Sum-rule bounds on the frontier π polarizability of the tetrathiafulvalene radical cation

The tetrathiafulvalene radical cation, C₆H₄S₄⁺, has the SMILES C1=CSC(=C2SC=CS2)S1 when neutral, whose order numbers its heavy atoms. It is held planar, with these (y, z) in Å and their images under y → −y and z → −z: C1 (0.67, −3.14), S3 (−1.43, −1.62), C4 (0, −0.70). Hydrogens lie on the outer bisectors, with C–H = 1.09 Å. Ĥ is the Coulomb Hamiltonian of 11 of its 13 valence π electrons (92 electrons in all are frozen) in 9 orbitals: π₂² π₃² π₄² π₅² π₆² π₇¹ of Hartree–Fock (ROHF) in 6-31G, and the 3 virtual π combinations closest to the STO-3G space. Its rounded integrals define a finite-basis problem, not the continuum one. Energies are in Eh, with totals counted from E(ROHF) = −1818.989 Eh. The spin-averaged Fock levels are π₂ −0.709, π₃ −0.595, π₄ −0.585, π₅ −0.572, π₆ −0.507, π₇ −0.306 (18% each on C4 and C5), π₈ 0.038 (38% each on C4 and C5), π₉ 0.081 and π₁₀ 0.082. Percentages are uncertified weights of orbitals on atoms and, below, of vectors in excitations i → a of the ROHF determinant (only the largest are listed).

ψ is the lowest of 1512 ²B₃u states (in D₂h). An excited state n, at ω above it, has strength s = |⟨n|Z|ψ⟩|², where Z sums the electrons' coordinates. Bound α_zz = 2Σs/ω, and likewise α_yy, in atomic units, from the sums m_k = Σsωᵏ, which are expectation values in ψ, and a sharp floor under ω. Bounds are rounded outwards. Widths are taken from the printed bounds; other table entries, intermediate steps and diagnostics use unrounded values.

Z takes ψ into 1512 excited ²B₂g states, as 41% π₆ → π₇, 31% π₇ → π₈ and 11% π₅ → π₉. The lowest (86% π₆ → π₇) has ω ≥ Δ = 0.117. Both ψ and Δ come from an untimed diagonalization, and are then verified. The sums are m₀ = 10.8723, m₁ = 2.59809, m₂ = 0.873255 and m₃ = 0.404665. Putting every ω at Δ gives Unsöld's α_zz ≤ 2m₀/Δ = 21.745/0.117 ≈ 186. The mean is a₁ = m₁/m₀ = 0.23897, so by convexity α_zz ≥ 21.745/0.23897 ≈ 90.9. With the variance b₁² = m₂/m₀ − a₁² ≈ 0.023215, the worst case is a 2×2 matrix with elements a₁, b₁ and a* that has one level at Δ. That needs a* = 0.117 + 0.023215/(0.23897 − 0.117) ≈ 0.3073, so α_zz ≤ 21.745/(0.23897 − 0.023215/0.3073) ≈ 133.1. From m₃ the true element is a₂ ≈ 0.5375, and 21.745/(0.23897 − 0.023215/0.5375) ≈ 111 is a lower bound again. In general the sums through m_2k fix k Lanczos steps, and α_zz = 2m₀/(a₁ − b₁²/(a₂ − b₂²/…)). As the derivatives of 1/ω alternate in sign, this is too low when cut off after a_k (Gauss), and too high when closed by the a* that puts a pole at Δ (Radau):
k | a_k | b_k | a* | α_zz ≥ | ≤ | width/middle
1 | 0.2390 | 0.1524 | 0.3073 | 90.9 | 133.1 | 38%
2 | 0.5375 | 0.3273 | 0.5824 | 111 | 126 | 13%
3 | 0.9372 | 0.3378 | 0.4386 | 118.1 | 122.4 | 3.6%
4 | 0.9782 | 0.5365 | 0.6505 | 119.5 | 121.3 | 1.5%
5 | 1.022 | 0.5801 | 1.024 | 120.28 | 121.02 | 0.61%
6 | 1.343 | 0.6108 | 1.286 | 120.73 | 120.98 | 0.21%
7 | 1.763 | 0.7589 | 1.326 | 120.885 | 120.961 | 0.063%
8 | 1.908 | 0.8668 | 1.409 | 120.930 | 120.957 | 0.022%

The 8 steps take 18 ms. At k = 2, Gauss puts the rounded strengths 9.24 at 0.175 and 1.63 at 0.602, and Radau 5.55 at 0.117, 5.05 at 0.337 and 0.27 at 0.905. The uncertified spectrum's main lines are 3.82 at 0.117 (86% π₆ → π₇), 4.02 at 0.192 (86% π₇ → π₈) and 1.48 at 0.423 (27% π₅ → π₉). Radau's pole at Δ gives 76% of its bound, and the real level 54% of α_zz. The upper side has 31% of the unrounded slack. The oscillator strengths sum to 2m₁ = 5.20, against 11 active electrons.

Y takes ψ into 1512 excited ²B₁g states, as 27% π₄ → π₇, 23% π₅ → π₈ and 21% π₆ → π₁₀. The lowest (81% π₄ → π₇) has ω ≥ Δ = 0.171. Here m₀ = 9.640, so α_yy ≤ 19.28/0.171 ≈ 113, and then:
k | a_k | b_k | a* | α_yy ≥ | ≤ | width/middle
1 | 0.3814 | 0.1447 | 0.2705 | 50.5 | 63.5 | 23%
2 | 0.4373 | 0.2635 | 0.5871 | 57.8 | 61.1 | 5.6%
3 | 0.7928 | 0.3336 | 0.7120 | 59.95 | 60.70 | 1.2%
4 | 1.072 | 0.4895 | 0.8360 | 60.39 | 60.61 | 0.36%
5 | 1.324 | 0.5759 | 0.8499 | 60.511 | 60.578 | 0.11%

By each table's last row, the difference α_zz − α_yy lies in [60.352, 60.446], and its sign is settled at k = 1. At a frequency ν < 0.117, 2/ω becomes 1/(ω − ν) + 1/(ω + ν). At k = 8, the ν² coefficient of α_zz lies in [5938, 5963], and α_zz(ν) in:
ν | k = 1 | k = 2 | k = 8
0.035 | [92.9, 144.4] | [115, 136] | [128.813, 128.881]
0.07 | [99.5, 196.8] | [131, 180] | [163.46, 163.99]
0.11 | [115, 997] | [180, 852] | [555, 637]